Raising a lower bound for paired electrons, a few operators at a time: one C–C σ bond and two C–H σ bonds of ethyl formate

Ethyl formate (C₃H₆O₂, SMILES CCOC=O, with its heavy atoms numbered from the left). Bond lengths in Å: C1–C2 1.52; C1–H6, C1–H8 1.09. We keep 6 electrons in 8 localized RHF/6-31G orbitals, and freeze the other 34. Filled in the mean field: 1 = σ(C1–C2), 2 = σ(C1–H8), 3 = σ(C1–H6). Empty: 4 = σ*(C1–C2), 5 = σ*(C1–H8), 6 = σ*(C1–H6), 7 = outer σ(C1–H6), 8 = outer σ(C1–H8). Outer orbitals lie beyond the valence shells.

We keep only the states in which every orbital is empty or holds a pair (seniority zero), so that each orbital is a pseudospin. Let b_p remove the pair from orbital p, and n_p = b_p†b_p. Operators on different orbitals commute, b_p b_p = 0 and b_p b_p† = 1 − n_p. Then H = Σ ε_p n_p + Σ_(p<q) [V_pq n_p n_q + K_pq (b_p†b_q + b_q†b_p)], where ε is the energy of a pair, V the repulsion of two pairs and K the exchange integral. It is defined by these rounded values, in millihartree, and any others are zero.
ε1 = −5338, ε2 = −5205, ε3 = −5194, ε4 = −3630, ε5 = −3540, ε6 = −3518, ε7 = −2526, ε8 = −2526
V12 = 1579, V13 = 1581, V14 = 2193, V15 = 1597, V16 = 1596, V17 = 1387, V18 = 1314, V23 = 1600, V24 = 1615, V25 = 2212, V26 = 1619, V27 = 1473, V28 = 1714, V34 = 1615, V35 = 1628, V36 = 2217, V37 = 1636, V38 = 1501, V45 = 1639, V46 = 1636, V47 = 1394, V48 = 1337, V56 = 1651, V57 = 1472, V58 = 1704, V67 = 1639, V68 = 1482, V78 = 1304
K12 = 18, K13 = 17, K14 = 152, K15 = 18, K16 = 17, K17 = 9, K18 = 16, K23 = 19, K24 = 21, K25 = 157, K26 = 20, K27 = 20, K28 = 63, K34 = 21, K35 = 21, K36 = 158, K37 = 66, K38 = 14, K45 = 21, K46 = 21, K47 = 11, K48 = 23, K56 = 21, K57 = 14, K58 = 44, K67 = 46, K68 = 9, K78 = 27

E₀ is the lowest energy of this H for 3 pairs. Leaving out states can only raise the energy, so a lower bound for this H is not one for the whole active space. ⟨H⟩ is linear in the moments, the expectation values of normal-ordered products. As H is real, we can take the state to be real, so that a product and its adjoint have the same moment. Minimizing ⟨H⟩ over all values of the moments that meet a chosen set of necessary conditions is a semidefinite program, and gives a lower bound (the moment or sum-of-squares hierarchy, or bootstrap).

The conditions that we impose are:
- Products of occupations have the moments of some probability distribution over determinants with 3 pairs. Any other moment has the box bounds ±0.5.
- The square O†O has ⟨O†O⟩ ≥ 0 for every real combination O of the operators in a chosen basis, so that their moment matrix ⟨A†B⟩ is positive semidefinite. The basis can hold products of b, b† and n on up to two orbitals. The matrix has a block for each change in the number of pairs: b (with nb), b† (with nb†), b†b (with 1, n and nn), bb and b†b†. A moment enters the program when it first appears in H or in a condition, so a larger basis can bring new unknowns. So we test a candidate on the known part of its matrix, leaving out the operators whose products with it are new moments.

This H is small enough to diagonalize, so we do that first. To make a trial state, we take the main kets of the exact lowest state, and optimize and round their amplitudes. This trial state, which we don't normalize, gives an upper bound. Its kets list the orbitals that hold a pair.
ψ = 500|1 2 3⟩ − 45|1 3 5⟩ − 45|1 2 6⟩ − 42|2 3 4⟩ − 13|1 2 7⟩ − 12|1 3 8⟩ − 4|1 2 4⟩ − 4|1 3 4⟩ − 4|1 2 5⟩ + 4|3 4 5⟩ + 4|2 4 6⟩ + 4|1 5 6⟩ − 3|2 3 5⟩ − 3|1 3 6⟩ − 3|2 3 6⟩ − 3|1 3 7⟩ − 2|1 2 8⟩ − 2|2 3 8⟩
Its energy is U ≈ −11022.515, and its correlation energy, counted from its first ket, is 46. The orbitals hold 1.99, 1.98, 1.98, 0.01, 0.02, 0.02, 0.00 and 0.00 electrons. By the gap we mean U minus the lower bound, and by a gain or loss a rise or fall of the lower bound. We also use E₀ to judge our progress and decide when to stop.

We start with these operators in the basis:
Block b†: b1†, b2†, b3†, b4†, b5†, b6†, b7†, b8†
The bound is then −11179.3.

At each step we look for single operators or small groups that would rule out the current minimizer, and shortlist them, mainly by cheap estimates that use ψ. We try each candidate by solving again, and keep the one that raises the bound most per operator. Those that we show or work through are picked afterwards: the winner, and a sample that favours large gains and violations. Choices are made before rounding, and ties or very near ties are broken arbitrarily. Gains, losses and computed bounds follow from the rounded gaps, so a very small gain or loss shows as zero. Moments, matrix entries, weights and other diagnostics are each rounded from unrounded values, so they can disagree in the last digits, or show as zero when small. Numbers are computed in floating point unless they are called proved. Proved bounds are rounded outwards, and the windows between them come from the printed numbers, as do percentages. By the minimizer we mean the optimal moments, taken near their analytic centre if they aren't unique.

The dual solution is a certificate: it writes ⟨H⟩ as the bound plus nonnegative terms, such as weighted squares. A term's slack is its value in ψ, so the slacks add up to the gap and show where the bound, or ψ, falls short. In a tight certificate, an operator's square can therefore have a large weight only if the operator nearly annihilates ψ. A certificate's split into squares isn't unique, so squares that we quote in different places can come from different splits. In tables, O combines the new operators, and perhaps some already in the basis, so that its square has a negative average at the minimizer.

Step 1. The gap is 156.8. We try 30 candidates, and show 6.
The off-diagonal moments that lower the minimizer's energy most, relative to ψ, are ⟨b6†b7⟩ = −0.5 (0.00 in ψ; coefficient 92 in ⟨H⟩, counting every term with this moment), ⟨b5†b8⟩ = −0.5 (0.00 in ψ; coefficient 88 in ⟨H⟩), ⟨b7†b8⟩ = −0.5 (0.00 in ψ; coefficient 54 in ⟨H⟩) and ⟨b4†b8⟩ = −0.5 (0.00 in ψ; coefficient 46 in ⟨H⟩).
add | O | ⟨O†O⟩ | in ψ | gain
n6, b6†b7 | n6 + b6†b7 | −1.0 | 0.01 | 32.7
b6, b7 | b6 + b7 | −1.0 | 0.01 | 32.7
n4b5† | n4b5† + 0.2 b4† | −0.045 | 0.047 | 1.1
n8b5† | n8b5† + 0.4 b8† | −0.24 | 0.16 | 25.1
n7b6† | n7b6† + 0.4 b7† | −0.24 | 0.16 | 30.7
n7b8†, n8b7† | n7b8† + n8b7† | −1.0 | <0.01 | 18.4
We keep n7b6†. The new certificate has n7b6† in the square of n7b6† + 0.06 b7†, with weight 578, and its cross terms with n7b6† supply 69 of the coefficient 92 of ⟨b6†b7⟩ in ⟨H⟩.

Step 2. The gap is 126.1. We try 30 candidates, and show 10.
The minimizer has ⟨b6†b7⟩ = −0.059 (0.00 in ψ; coefficient 92 in ⟨H⟩), ⟨n6⟩ = 0.00, ⟨n7⟩ = 0.00 and ⟨n6n7⟩ = 0. For O = n6b7† + n7b6†,
⟨O†O⟩ = [⟨n6⟩ − ⟨n6n7⟩] + [⟨n7⟩ − ⟨n6n7⟩] + 2⟨b6†b7⟩ = 0.000 + 0.000 − 0.118 = −0.118, against 0.013 in ψ.
Adding n6b7† would bring in 6 new moments. It gains 2.0.
Other candidates:
add | O | ⟨O†O⟩ | in ψ | gain
n5, b5†b8 | n5 + b5†b8 | −1.0 | 0.01 | 24.7
n7, b7†b8 | n7 + b7†b8 | −1.0 | <0.01 | 17.0
b5, b8 | b5 + b8 | −1.0 | 0.01 | 24.7
n6b4† | n6b4† + 0.4 b6† | −0.24 | 0.17 | 9.9
n4b7† | n4b7† − 0.2 b4† | −0.045 | 0.047 | 0.2
n5b8† | n5b8† + 0.4 b5† | −0.24 | 0.17 | 19.8
n8b5† | n8b5† + 0.4 b8† | −0.24 | 0.16 | 23.1
n7b8†, n8b7† | n7b8† + n8b7† | −1.0 | <0.01 | 17.0
n8b7† | n8b7† + 0.4 b8† | −0.24 | 0.16 | 16.5
We keep n8b5†. The new certificate has n8b5† in the square of n8b5† + 0.06 b8†, with weight 526, and its cross terms with n8b5† supply 58 of the coefficient 88 of ⟨b5†b8⟩ in ⟨H⟩.

Step 3. The gap is 103.0. We try 31 candidates, and show 11.
Terms with most slack, taking at most one from each block: the square of b5† + 0.84 b4† + 0.79 b6† + 0.55 b7† + … with weight 23 has 58; 42(0.5 + ⟨b7†b8⟩) has 21; 27(0.5 + ⟨b4†b8⟩) has 13.
(a) The minimizer has ⟨b7†b8⟩ = −0.5 (0.00 in ψ; coefficient 54 in ⟨H⟩), ⟨n7⟩ = 0.00 and ⟨n7n8⟩ = 0.00. For O = n7b8† + 0.4 b7†,
⟨O†O⟩ = [⟨n7⟩ − ⟨n7n8⟩] + 0.16[1 − ⟨n7⟩] + 0.8⟨b7†b8⟩ = 0.00 + 0.16 − 0.40 = −0.24, against 0.16 in ψ.
Adding n7b8† would bring in 5 new moments. It gains 19.2.
(b) The minimizer has ⟨n8⟩ = 0.00. For O = b7 + b8,
⟨O†O⟩ = ⟨n7⟩ + ⟨n8⟩ + 2⟨b7†b8⟩ = 0.00 + 0.00 − 1.00 = −1.00, against less than 0.01 in ψ.
Adding b7 and b8 gains 21.3.
(c) The minimizer has ⟨b5†b6⟩ = −0.5 (0.00 in ψ; coefficient 42 in ⟨H⟩), ⟨b4†b6⟩ = −0.5 (0.00 in ψ; coefficient 42 in ⟨H⟩), ⟨b4†b5⟩ = −0.38 (0.00 in ψ; coefficient 42 in ⟨H⟩), ⟨n4⟩ = 0.01, ⟨n5⟩ = 0.00 and ⟨n6⟩ = 0.00. For O = b6 + 0.9 b4 + 0.9 b5,
⟨O†O⟩ = ⟨n6⟩ + 0.81⟨n4⟩ + 0.81⟨n5⟩ + 1.8⟨b4†b6⟩ + 1.8⟨b5†b6⟩ + 1.62⟨b4†b5⟩ = 0.00 + 0.01 + 0.00 − 0.90 − 0.90 − 0.62 = −2.41, against 0.03 in ψ.
Adding b4, b5 and b6 gains 28.2.
Gains from other candidates: n7 and b7†b8 → 21.3; n5b4† → 3.4; n4b6† → 6.3; n4b7† → 0.4; n5b8† → 1.6; n8b6† → 1.9; n7b8† and n8b7† → 21.3; n8b7† → 18.5.
We keep n7b8†. The new certificate has n7b8† in the square of n7b8† + 0.09 b7† + 0.06 b5† − 0.06 n8b5† + …, with weight 240, and its cross terms with n7b8† supply 43 of the coefficient 54 of ⟨b7†b8⟩ in ⟨H⟩.

If a square averages to −v at the minimizer, forcing it up to zero should raise the bound by about kv²/2, where k is its stiffness. A new operator often gains more than that, since it allows other squares too. One extra solve gives the stiffness of every square: 1/k = gᵀ(∇²Φ)⁻¹g, where g is the gradient of that average with respect to the independent moments, and Φ = −μ Σ log det is the interior-point solver's barrier, summed over the blocks and scalar inequalities, at the central path's point with μ = gap/200. These estimates can be a poor guide, so we leave them out at steps where box bounds account for much of the gap, and out of a step's table, or its set of worked examples, if that has an estimate far above the gap.

Step 4. The gap is 83.8. We try 31 candidates, and show 10.
(a) The minimizer has ⟨b4†b8⟩ = −0.5 (0.00 in ψ; coefficient 46 in ⟨H⟩), ⟨n8⟩ = 0.00 and ⟨n4n8⟩ = 0. For O = n8b4† + 0.4 b8†,
⟨O†O⟩ = [⟨n8⟩ − ⟨n4n8⟩] + 0.16[1 − ⟨n8⟩] + 0.8⟨b4†b8⟩ = 0.00 + 0.16 − 0.40 = −0.24, against 0.16 in ψ.
Adding n8b4† would bring in 6 new moments, and give the enlarged matrix the lowest eigenvalue −0.24, whose eigenvector's square has stiffness 1800, which suggests a gain of 52. It gains 13.8.
(b) The minimizer has ⟨n4⟩ = 0.01. For O = n4b8† + 0.4 b4†,
⟨O†O⟩ = [⟨n4⟩ − ⟨n4n8⟩] + 0.16[1 − ⟨n4⟩] + 0.8⟨b4†b8⟩ = 0.01 + 0.16 − 0.40 = −0.23, against 0.17 in ψ.
Adding n4b8† would bring in 7 new moments, and give eigenvalue −0.24 and stiffness 1800, so we expect 52. It gains 12.1.
(c) The minimizer has ⟨b4†b6⟩ = −0.5 (0.00 in ψ; coefficient 42 in ⟨H⟩), ⟨b5†b6⟩ = −0.46 (0.00 in ψ; coefficient 42 in ⟨H⟩), ⟨b4†b5⟩ = −0.31 (0.00 in ψ; coefficient 42 in ⟨H⟩), ⟨n5⟩ = 0.00 and ⟨n6⟩ = 0.00. For O = b6 + 0.9 b4 + 0.9 b5,
⟨O†O⟩ = ⟨n6⟩ + 0.81⟨n4⟩ + 0.81⟨n5⟩ + 1.8⟨b4†b6⟩ + 1.8⟨b5†b6⟩ + 1.62⟨b4†b5⟩ = 0.00 + 0.01 + 0.00 − 0.90 − 0.83 − 0.50 = −2.22, against 0.03 in ψ.
Adding b4, b5 and b6 would give eigenvalue −0.85 and stiffness 180, so we expect 65. They gain 24.0.
Gains from other candidates: b7†b4 and b7†b8 → 14.4; b4 and b8 → 13.6; n4b5† → 1.4; n6b5† → 4.2; n5b7† and n7b5† → 2.2; n5b8† → 1.6; n8b7† → 2.1.
We keep n8b4†.

Step 5. The gap is 70.0. We try 30 candidates, and show 8.
Terms with most slack: the square of n7b8† + 0.46 b5† + 0.42 b6† + 0.41 b4† + … with weight 100 has 60.
Off the diagonal, the energy is lowered most by ⟨b4†b6⟩ = −0.5 (0.00 in ψ; coefficient 42 in ⟨H⟩), ⟨b4†b5⟩ = −0.49 (0.00 in ψ; coefficient 42 in ⟨H⟩) and ⟨b5†b7⟩ = −0.5 (0.00 in ψ; coefficient 28 in ⟨H⟩).
The minimizer has ⟨b4†b6⟩ = −0.5 (0.00 in ψ; coefficient 42 in ⟨H⟩), ⟨n4⟩ = 0.01 and ⟨n6⟩ = 0.00. For O = b4 + b6,
⟨O†O⟩ = ⟨n4⟩ + ⟨n6⟩ + 2⟨b4†b6⟩ = 0.01 + 0.00 − 1.00 = −0.99, against 0.02 in ψ.
Adding b4 and b6 would give eigenvalue −0.50 and stiffness 130, so we expect 16. They gain 3.9.
Other candidates:
add | lowest eigenvector of the enlarged matrix | eigenvalue −v | eigenvector's square in ψ | k | kv²/2 | gain
b8†b4, b8†b5, b8†b6 | 0.6 b8†b4 + 0.6 b8†b6 + 0.5 b8†b5 | −0.89 | 0.010 | 190 | 75 | 29.9
b4, b5, b6 | 0.6 b4 + 0.6 b6 + 0.5 b5 | −0.86 | 0.010 | 180 | 67 | 28.6
n4b5† | 0.9 n4b5† + 0.4 b4† + 0.2 b5† − 0.03 n8b4† + … | −0.23 | 0.21 | 110 | 2.9 | 3.0
n6b4† | 0.9 n6b4† + 0.4 b6† + 0.2 b4† − 0.05 n8b4† + … | −0.24 | 0.22 | 160 | 4.6 | 3.6
n5b7†, n7b5† | 0.7 n5b7† + 0.7 n7b5† + 0.3 b7† + 0.3 b5† | −0.71 | 0.15 | 12 | 3.0 | 2.0
n5b8† | 0.7 n5b8† + 0.7 n8b5† + 0.05 b8† + 0.05 b5† + … | −0.074 | 0.012 | 2800 | 7.7 | 2.9
n6b8† | n6b8† + 0.3 b6† + 0.07 b8† − 0.04 n7b6† + … | −0.082 | 0.089 | 130 | 0.4 | 1.3
We keep b8†b4, b8†b5 and b8†b6. The new certificate has b8†b5 in the square of b8†b5 + 0.75 b8†b6 + 0.73 b8†b4, with weight 23, and its cross terms with b8†b5 supply 33 of the coefficient 42 of ⟨b4†b5⟩ in ⟨H⟩.

Step 6. The gap is 40.1. We try 30 candidates, and show 9.
Slack in each block or other part of the certificate, leaving out any that rounds to zero: box bounds 21.2, determinants 0.5, b†b 0.7, b† 17.7.
Terms with most slack: 19(0.5 + ⟨b5†b7⟩) has 10; the square of n7b6† + 0.85 b3† + 0.83 n7b8† + 0.81 b2† + … with weight 104 has 9; 15(0.5 + ⟨b4†b7⟩) has 8.
Off the diagonal, the energy is lowered most by ⟨b5†b7⟩ = −0.5 (0.00 in ψ; coefficient 28 in ⟨H⟩), ⟨b4†b7⟩ = −0.5 (0.00 in ψ; coefficient 22 in ⟨H⟩) and ⟨b6†b8⟩ = −0.5 (0.00 in ψ; coefficient 18 in ⟨H⟩).
The minimizer has ⟨b5†b7⟩ = −0.5 (0.00 in ψ; coefficient 28 in ⟨H⟩), ⟨n5⟩ = 0.00 and ⟨n7⟩ = 0.01. For O = b5 + b7,
⟨O†O⟩ = ⟨n5⟩ + ⟨n7⟩ + 2⟨b5†b7⟩ = 0.00 + 0.01 − 1.00 = −0.99, against 0.01 in ψ.
Adding b5 and b7 would constrain ⟨b5†b7⟩, whose box-bound term has slack 9.7. They gain 10.4.
Other candidates:
add | O | ⟨O†O⟩ | in ψ | gain
1 | b8†b6 + 0.4 | −0.24 | 0.17 | 4.6
n4, b4†b7 | n4 + b4†b7 | −1.0 | 0.01 | 8.4
b8†b7 | b8†b5 + b8†b7 | −1.0 | 0.01 | 18.9
n8 | b8†b6 + n8 | −1.0 | 0.01 | 8.9
b4, b5, b7 | b7 + 0.7 b4 + 0.7 b5 | −1.4 | 0.01 | 18.9
n7b5† | n7b5† + 0.4 b7† | −0.24 | 0.16 | 9.6
n6b7† | n6b7† + n7b6† | −0.16 | 0.013 | 4.4
n8b7† | n7b8† + n8b7† | −0.10 | 0.002 | 2.4
We keep b8†b7.

Step 7. The gap is 21.18. We try 30 candidates, and show 10.
Slack by part: box bounds 3.9, determinants 0.5, b†b 0.9, b† 15.9.
Terms with most slack: the square of n8b5† + 0.69 n7b6† + 0.67 n8b4† + 0.66 b2† + … with weight 153 has 10; 7.8(0.5 + ⟨b6†b8⟩) has 3.9.
Off the diagonal, the energy is lowered most by ⟨b6†b8⟩ = −0.5 (0.00 in ψ; coefficient 18 in ⟨H⟩), ⟨b6†b7⟩ = −0.09 (0.00 in ψ; coefficient 92 in ⟨H⟩), ⟨b5†b8⟩ = −0.07 (0.00 in ψ; coefficient 88 in ⟨H⟩) and ⟨b7†b8⟩ = −0.09 (0.00 in ψ; coefficient 54 in ⟨H⟩).
The minimizer has ⟨b6†b8⟩ = −0.5 (0.00 in ψ; coefficient 18 in ⟨H⟩), ⟨n6⟩ = 0.00, ⟨n8⟩ = 0.01 and ⟨n6n8⟩ = 0. For O = n6 + b6†b8,
⟨O†O⟩ = ⟨n6⟩ + [⟨n8⟩ − ⟨n6n8⟩] + 2⟨b6†b8⟩ = 0.00 + 0.01 − 1.00 = −0.99, against 0.01 in ψ.
Adding n6 and b6†b8 would bring in the new moments ⟨n6b4†b8⟩, ⟨n6b5†b8⟩ and ⟨n6b7†b8⟩. They gain 3.91, though neither helps alone.
Other candidates:
add | O | ⟨O†O⟩ | in ψ | gain
1 | b8†b6 + 0.4 | −0.24 | 0.17 | 4.82
n8 | b8†b6 + n8 | −1.0 | 0.01 | 12.64
b6, b8 | b6 + b8 | −1.0 | 0.01 | 3.91
n4b6† | n4b6† + n8b4† | −0.041 | 0.0077 | 0.17
n4b7† | n4b7† + 0.9 n8b4† | −0.036 | 0.0076 | 0.13
n5b8† | n5b8† + n8b5† | −0.13 | 0.013 | 2.03
n6b7† | n6b7† + n7b6† | −0.17 | 0.013 | 4.93
n6b8†, n8b6† | n6b8† + n8b6† | −1.0 | 0.01 | 7.56
n8b6† | n8b6† + 0.4 b8† | −0.23 | 0.16 | 7.30
We keep n8. The new certificate has n8 in the square of n8 + 0.62 b8†b5 + 0.44 b8†b7 + 0.12 b8†b6 + …, with weight 59, and its cross terms with n8 supply 14 of the coefficient 18 of ⟨b6†b8⟩ in ⟨H⟩.

Step 8. The gap is 8.54. We try 29 candidates, and show 9.
Terms with most slack: the square of n7b6† + 0.69 b3† + 0.49 n8b5† + 0.44 n8b4† + … with weight 278 has 5.0.
Off the diagonal, the energy is lowered most by ⟨b6†b7⟩ = −0.06 (0.00 in ψ; coefficient 92 in ⟨H⟩), ⟨b4†b6⟩ = −0.06 (0.00 in ψ; coefficient 42 in ⟨H⟩), ⟨b5†b6⟩ = −0.06 (0.00 in ψ; coefficient 42 in ⟨H⟩) and ⟨b2†b8⟩ = −0.036 (−0.023 in ψ; coefficient 126 in ⟨H⟩).
The minimizer has ⟨n8b6†b7⟩ = −0.06 (0.00 in ψ; coefficient 0 in ⟨H⟩), ⟨n8b5†b6⟩ = −0.05 (0.00 in ψ; coefficient 0 in ⟨H⟩), ⟨n8b5†b7⟩ = −0.034 (0.000 in ψ; coefficient 0 in ⟨H⟩), ⟨n5n8⟩ = 0, ⟨n6n8⟩ = 0.00 and ⟨n7n8⟩ = 0.00. For O = b6b8 + 0.9 b7b8 + 0.8 b5b8,
⟨O†O⟩ = ⟨n6n8⟩ + 0.81⟨n7n8⟩ + 0.64⟨n5n8⟩ + 1.8⟨n8b6†b7⟩ + 1.6⟨n8b5†b6⟩ + 1.44⟨n8b5†b7⟩ = 0.00 + 0.00 + 0.00 − 0.11 − 0.08 − 0.05 = −0.24, against 0 in ψ.
Adding b5b8, b6b8 and b7b8 would give eigenvalue −0.10 and stiffness 1300, so we expect 6.5. They gain 4.58.
Other candidates:
add | eigenvector | −v | in ψ | k | kv²/2 | gain
b4†b6 | 0.7 n8 + 0.7 b4†b6 + … | −0.053 | 0.0043 | 1200 | 1.7 | 1.00
b6†b5 | 0.7 n8 + 0.7 b6†b5 − 0.03 b8†b6 | −0.049 | 0.0043 | 1000 | 1.2 | 0.83
b6†b7 | 0.7 b6†b7 + 0.7 n8 + 0.03 b8†b7 + … | −0.060 | 0.0006 | 1500 | 2.7 | 2.47
b7†b5 | 0.7 b7†b5 + 0.7 n8 + 0.06 b8†b7 | −0.031 | 0.0045 | 700 | 0.34 | 0.26
b7, n8b5, n8b6 | 0.6 n8b6 + 0.6 b7 + 0.5 n8b5 | −0.10 | <0.001 | 1300 | 6.5 | 4.56
n5b3† | 0.7 n8b5† − 0.6 n5b3† − 0.2 b3† + … | −0.0030 | 0.00072 | 61000 | 0.27 | 0.16
n8b6† | 0.7 n8b6† + 0.5 n8b4† + 0.5 n8b5† + 0.08 b7† + … | −0.086 | 0.013 | 740 | 2.7 | 2.38
n8b7† | 0.7 n8b7† + 0.6 n7b6† + 0.3 n8b5† + 0.3 n8b4† + … | −0.081 | 0.011 | 900 | 3.0 | 3.16
We keep n8b7†.

Step 9. The gap is 5.38. We try 30 candidates, and show 9.
Slack by part: determinants 0.2, b†b 1.4, b† 3.8.
Terms with most slack: the square of n8b4† + 0.99 n8b5† + 0.92 b2† + 0.62 b3† + … with weight 128 has 2.5; the square of b8†b7 + 0.43 b8†b6 + 0.42 n8 + 0.35 b8†b5 + … with weight 132 has 1.1.
(a) The minimizer has ⟨n8b5†b6⟩ = −0.060 (0.00 in ψ; coefficient 0 in ⟨H⟩), ⟨n5⟩ = 0.01, ⟨n8⟩ = 0.00 and ⟨n5n6⟩ = 0. For O = b6†b5 + n8,
⟨O†O⟩ = [⟨n5⟩ − ⟨n5n6⟩] + ⟨n8⟩ + 2⟨n8b5†b6⟩ = 0.010 + 0.000 − 0.120 = −0.110, against 0.009 in ψ.
Adding b6†b5 would bring in the new moments ⟨b4†b6†b5b8⟩, ⟨n5b6†b8⟩ and ⟨b5†b8†b6b7⟩, and give eigenvalue −0.055 and stiffness 1500, so we expect 2.3. It gains 1.48.
(b) The minimizer has ⟨n6⟩ = 0.01. For O = n8 + 0.9 b5†b6,
⟨O†O⟩ = ⟨n8⟩ + 0.81[⟨n6⟩ − ⟨n5n6⟩] + 1.8⟨n8b5†b6⟩ = 0.000 + 0.008 − 0.108 = −0.100, against 0.007 in ψ.
Adding b5†b6 would bring in the new moments ⟨b4†b5†b6b8⟩, ⟨n6b5†b8⟩ and ⟨b5†b7†b6b8⟩, and give eigenvalue −0.053 and stiffness 1700, so we expect 2.4. It gains 1.48.
(c) The minimizer has ⟨n8b4†b6⟩ = −0.060 (0.00 in ψ; coefficient 0 in ⟨H⟩), ⟨n8⟩ = 0.004, ⟨n4n8⟩ = 0 and ⟨n6n8⟩ = 0.00. For O = n8b4† + n8b6†,
⟨O†O⟩ = [⟨n8⟩ − ⟨n4n8⟩] + [⟨n8⟩ − ⟨n6n8⟩] + 2⟨n8b4†b6⟩ = 0.004 + 0.004 − 0.120 = −0.112, against 0.001 in ψ.
Adding n8b6† would bring in the new moments ⟨n8b1†b6⟩, ⟨n8b2†b6⟩ and ⟨n8b3†b6⟩, and give eigenvalue −0.088 and stiffness 700, so we expect 2.7. It gains 2.30.
Gains from other candidates: b8†b1 → 0.11; b8†b2 → 0.77; n8b5 and n8b6 → 1.55; n5b3† → 0.12; n5b6† → 1.44; b5b8 and b6b8 → 1.55.
We keep n8b6†.

Step 10. The gap is 3.08. We try 30 candidates, and show 6.
Off the diagonal, the energy is lowered most by ⟨b3†b7⟩ = −0.038 (−0.025 in ψ; coefficient 132 in ⟨H⟩), ⟨b2†b8⟩ = −0.037 (−0.023 in ψ; coefficient 126 in ⟨H⟩) and ⟨b3†b6⟩ = −0.0914 (−0.0892 in ψ; coefficient 316 in ⟨H⟩).
add | eigenvector | −v | in ψ | k | kv²/2 | gain
b7†b3, b7†b6, n7 | 0.8 n7 + 0.6 b7†b6 + 0.08 b7†b3 + … | −0.0042 | 0.00023 | 80000 | 0.71 | 0.82
b7†b3, n7 | n7 + 0.04 b7†b3 | −0.0015 | 0.00022 | 410000 | 0.46 | 0.49
b8†b1 | 0.8 b8†b4 + 0.4 b8†b6 + 0.4 b8†b5 + 0.08 b8†b1 + … | −0.0047 | 0.0049 | 35000 | 0.39 | 0.25
b8†b2 | 0.7 b8†b5 + 0.5 n8 + 0.4 b8†b6 + 0.09 b8†b2 + … | −0.0070 | 0.0036 | 48000 | 1.2 | 1.07
b8†b3 | 0.7 b8†b6 + 0.5 b8†b7 + 0.4 b8†b5 + 0.09 b8†b3 + … | −0.0074 | 0.0033 | 56000 | 1.5 | 1.16
n7b3† | 0.9 n7b3† + 0.5 b3† + 0.05 b7† + 0.05 b6† + … | −0.0023 | 0.00039 | 170000 | 0.45 | 0.49
We keep b8†b3. To see why b8†b7 and b8†b3 go together, note that b8†b7|1 2 7⟩ = b8†b3|1 2 3⟩. These kets have amplitudes −13 and 500 in ψ, so they cancel in b8†b7 + 0.026 b8†b3. Its square averages to 0.000045 in ψ, against 0.00069 for b8†b7 alone. The new certificate has b8†b3 in the square of b8†b7 + 0.22 n8 + 0.17 b8†b6 + 0.05 b8†b3 + …, with weight 443, and its cross terms with b8†b3 supply 40 of the coefficient 132 of ⟨b3†b7⟩ in ⟨H⟩.

Step 11. The gap is 1.917. We try 25 candidates, and show 6.
Terms with most slack: the square of n8 + 0.36 b8†b7 + 0.21 b8†b5 + 0.18 b8†b4 + … with weight 300 has 0.82; the square of b2† + 0.49 b1† + 0.25 b3† + 0.1 b5† + … with weight 1336 has 0.64.
add | eigenvector | −v | in ψ | k | kv²/2 | gain
n2, b2†b8 | b2†b8 + 0.04 n2 | −0.0013 | 0.00019 | 490000 | 0.41 | 0.412
b7†b2, b7†b8 | b7†b8 + 0.04 b7†b2 | −0.0013 | 0.00022 | 490000 | 0.41 | 0.412
b8†b1 | 0.8 b8†b4 + 0.5 b8†b5 + 0.1 n8 + 0.08 b8†b1 + … | −0.0053 | 0.0030 | 37000 | 0.52 | 0.240
b8†b2 | 0.7 b8†b5 + 0.5 n8 + 0.5 b8†b4 + 0.09 b8†b2 + … | −0.0069 | 0.0023 | 56000 | 1.3 | 0.930
n8b2† | 0.9 n8b2† + 0.5 b2† + 0.05 b8† + 0.05 b5† + … | −0.0021 | 0.00039 | 190000 | 0.42 | 0.411
b3b7, b6b7, b7b8 | 0.7 b6b7 + 0.5 b7b8 + 0.5 b3b7 | −0.00018 | 0.000008 | 170000 | 0.003 | 0.001
We keep b8†b2. Note that b8†b5|1 3 5⟩ = b8†b2|1 2 3⟩. These kets have amplitudes −45 and 500 in ψ, so they cancel in b8†b5 + 0.09 b8†b2. Its square averages to 0.00011 in ψ, against 0.0081 for b8†b5 alone. The new certificate has b8†b2 in the square of n8 + 0.52 b8†b5 + 0.17 b8†b7 + 0.08 b8†b2 + …, with weight 257, and its cross terms with b8†b2 supply 39 of the coefficient 126 of ⟨b2†b8⟩ in ⟨H⟩.

Step 12. The gap is 0.987. We try 29 candidates, and show 7.
Terms with most slack: the square of b2† + 0.94 b1† + 0.83 b3† + 0.11 b5† + … with weight 651 has 0.34; the square of n8 + 0.61 b8†b5 + 0.49 b8†b6 + 0.31 b8†b7 + … with weight 171 has 0.15.
add | eigenvector | −v | in ψ | k | kv²/2 | gain
b2†b3 | 0.7 n8 + 0.7 b2†b3 + … | −0.26 | 0.004 | 8.7 | 0.29 | 0.199
b3†b2 | 0.7 n8 + 0.7 b3†b2 + … | −0.26 | 0.005 | 8.7 | 0.29 | 0.196
n8b2, n8b3 | 0.7 n8b2 + 0.7 n8b3 | −0.26 | <0.001 | 8.7 | 0.29 | 0.200
n8b2† | 0.7 n8b2† + 0.7 b3† + 0.05 b6† + … | −0.26 | <0.001 | 8.7 | 0.29 | 0.207
n8b2†, n8b3† | 0.6 n8b2† + 0.6 n8b3† + 0.4 b2† + 0.4 b3† + … | −0.42 | <0.001 | 3.3 | 0.29 | 0.207
n8b3† | 0.7 n8b3† + 0.7 b2† + 0.05 b5† + … | −0.26 | <0.001 | 8.7 | 0.29 | 0.204
b2b8, b3b8 | 0.7 b2b8 + 0.7 b3b8 | −0.26 | <0.001 | 8.7 | 0.29 | 0.200
We keep n8b2†.

Steps 13 to 15, showing only what we keep:
step | gap | add | O | ⟨O†O⟩ | in ψ | gain
13 | 0.780 | b8†b1 | b8†b4 + b8†b5 + 0.1 b8†b1 + 0.1 b8†b2 | −0.0029 | 0.00038 | 0.101
14 | 0.679 | n8b1† | b3† + n8b1† | −0.39 | 0.009 | 0.113
15 | 0.566 | n8b3† | (no short one found with round coefficients and a sizeable violation) | – | – | 0.034

Step 16. The gap is 0.532. We try 45 candidates, and show 5.
Slack by part: determinants 0.20, b†b 0.18, b† 0.15.
Terms with most slack: the square of b8†b7 + 0.72 b8†b5 + 0.54 b8†b6 + 0.48 b8†b4 + … with weight 878 has 0.12; the square of n8b2† + 0.49 n8b3† + 0.42 n8b1† + 0.22 n8b5† + … with weight 636 has 0.09.
Gains from some candidates: n6, b6†b7 and n6n8 → 0.031; n8b2 and n8b5 → 0.029; n8b6 and n8b7 → 0.031; n7b5† → 0.002; b6b8 and b7b8 → 0.031.
A larger group can help where its members can't. So when progress is slow, we may also add many of a block's operators at once, and repeatedly drop those that the certificate needs least. Of the groups along the way that are small enough for one step (never over 14) and keep over 15% of the gain that the pruning starts with, we take the one that gains most per operator. Blocks that lack fewer than four operators are left out. A dash means that the operators added gain too little to be worth pruning, or that pruning left no such group. In blocks b†b, b and b† the pruning starts from only 40 of the missing operators.
block | missing operators | gain from all | group left by pruning | its gain | per operator
b†b | 85 | 0.392 | b6†b8, b7†b8, n3n6, n3n7, n3n8 | 0.089 | 0.018
b | 64 | 0.392 | n8b1, n8b2, n8b3, n8b4, n8b5, n8b6, n8b7 | 0.116 | 0.017
b† | 47 | 0.345 | n2b3†, n3b2†, n6b2†, n7b2†, n2b8†, n3b4†, n5b3†, n3b6†, n6b3†, n6b4†, n5b8†, n6b7† | 0.166 | 0.014
bb | 28 | 0.117 | b1b8, b2b8, b3b8, b4b8, b5b8, b6b8, b7b8 | 0.116 | 0.017
b†b† | 28 | 0.000 | – | – | –
We keep b6†b8, b7†b8, n3n6, n3n7 and n3n8.

With 22 operators added, the bound is −11022.958 and the gap is 0.443. We stop here to keep the program small.

Gains from completing one block: b†b → 0.303; b → 0.303; b† → 0.266; bb → 0.104; b†b† → 0.005.
Putting every allowed operator into the basis would leave a gap of 0.140.

To see which of the first 15 choices still matter, we take each out of the final basis in turn:
operators | gain when added | loss if removed now
n7b6† | 30.7 | 0.000
n8b5† | 23.1 | 3.00
n7b8† | 19.2 | 0.000
n8b4† | 13.8 | 1.443
b8†b4, b8†b5, b8†b6 | 29.9 | 66.6
b8†b7 | 18.9 | 23.93
n8 | 12.64 | 5.22
n8b7† | 3.16 | 2.329
n8b6† | 2.30 | 1.669
b8†b3 | 1.16 | 1.180
b8†b2 | 0.930 | 0.782
n8b2† | 0.207 | 0.033
b8†b1 | 0.101 | 0.275
n8b1† | 0.113 | 0.044
n8b3† | 0.034 | 0.007

A cheaper search takes the candidate with the highest score per operator at each step, without trying the others. Let −v be the lowest eigenvalue that the candidate's block would have at the minimizer, and s the average in ψ of that eigenvector's square. From the same start, each score picks up to 13 operators, and stops sooner if it finds no candidate that fits. These are its picks, and the gap after each:
By the violation v: n7b8† and n8b7† → 138.4; n5b8† and n8b5† → 108.7; n6b7† and n7b6† → 78.2; n4b8† and n8b4† → 64.4; n5b7† and n7b5† → 62.2; n4b7† and n7b4† → 57.3; n4b5† → 47.4.
By the relative violation v/(v + s): n8b6† → 146.8; n6b8† → 146.5; n7b4† → 144.4; n7b6† → 117.2; n7b5† → 116.1; n7b3† → 116.0; n4b7† → 116.0; n6b7† → 115.6; n7b1† → 115.6; n1b7† → 115.6; n5b7† → 115.6; n8b7† → 95.5; n4b8† → 89.1.
By their product v²/(v + s): n7b8† and n8b7† → 138.4; n6b8† and n8b6† → 133.1; n5b7† and n7b5† → 131.3; n4b8† and n8b4† → 123.7; n5b8† and n8b5† → 89.7; b4, b5 and b6 → 52.0.
The search above left 0.987 after 13 operators.

The sum-of-squares certificate for the conditions that we chose, rounded to rational numbers and verified in exact arithmetic, proves E₀ ≥ −11022.959. These are some of its main squares:
weight | operator | slack
1926 | b8†b7 + 0.08 n3n8 + 0.05 n3n7 + 0.04 n3n6 + … | 0.050
1723 | b8†b4 + 0.08 b8†b1 + … | 0.028
1722 | b8†b5 + 0.09 b8†b2 + … | 0.028
1340 | b8†b6 + 0.19 n3n8 + 0.15 n3n6 + 0.09 b8†b3 + … | 0.026
1314 | n8b3† − 0.29 b3† + 0.15 n8b6† + 0.06 n8b7† + … | 0.020
272 | b3† + 0.09 b6† + 0.08 n8b6† + 0.04 n8b7† + … | 0.018
Note that b8†b4|2 3 4⟩ = b8†b1|1 2 3⟩. These kets have amplitudes −42 and 500 in ψ, so they cancel in b8†b4 + 0.084 b8†b1. Its square averages to 0.00013 in ψ, against 0.0071 for b8†b4 alone.
Note that b8†b6|1 2 6⟩ = b8†b3|1 2 3⟩. These kets have amplitudes −45 and 500 in ψ, so they cancel in b8†b6 + 0.09 b8†b3. Its square averages to 0.000073 in ψ, against 0.0081 for b8†b6 alone.
Note that b3†|1 2 6⟩ = b6†|1 2 3⟩. These kets have amplitudes −45 and 500 in ψ, so they cancel in b3† + 0.09 b6†. Its square averages to 0.00081 in ψ, against 0.0088 for b3† alone.

With the trial state, we have proved −11022.959 ≤ E₀ ≤ −11022.515, a window of 0.444, or 1.0% of ψ's correlation energy. Our earlier diagonalization gave E₀ ≈ −11022.655, so the lower bound is off by 0.304 and the upper by 0.140.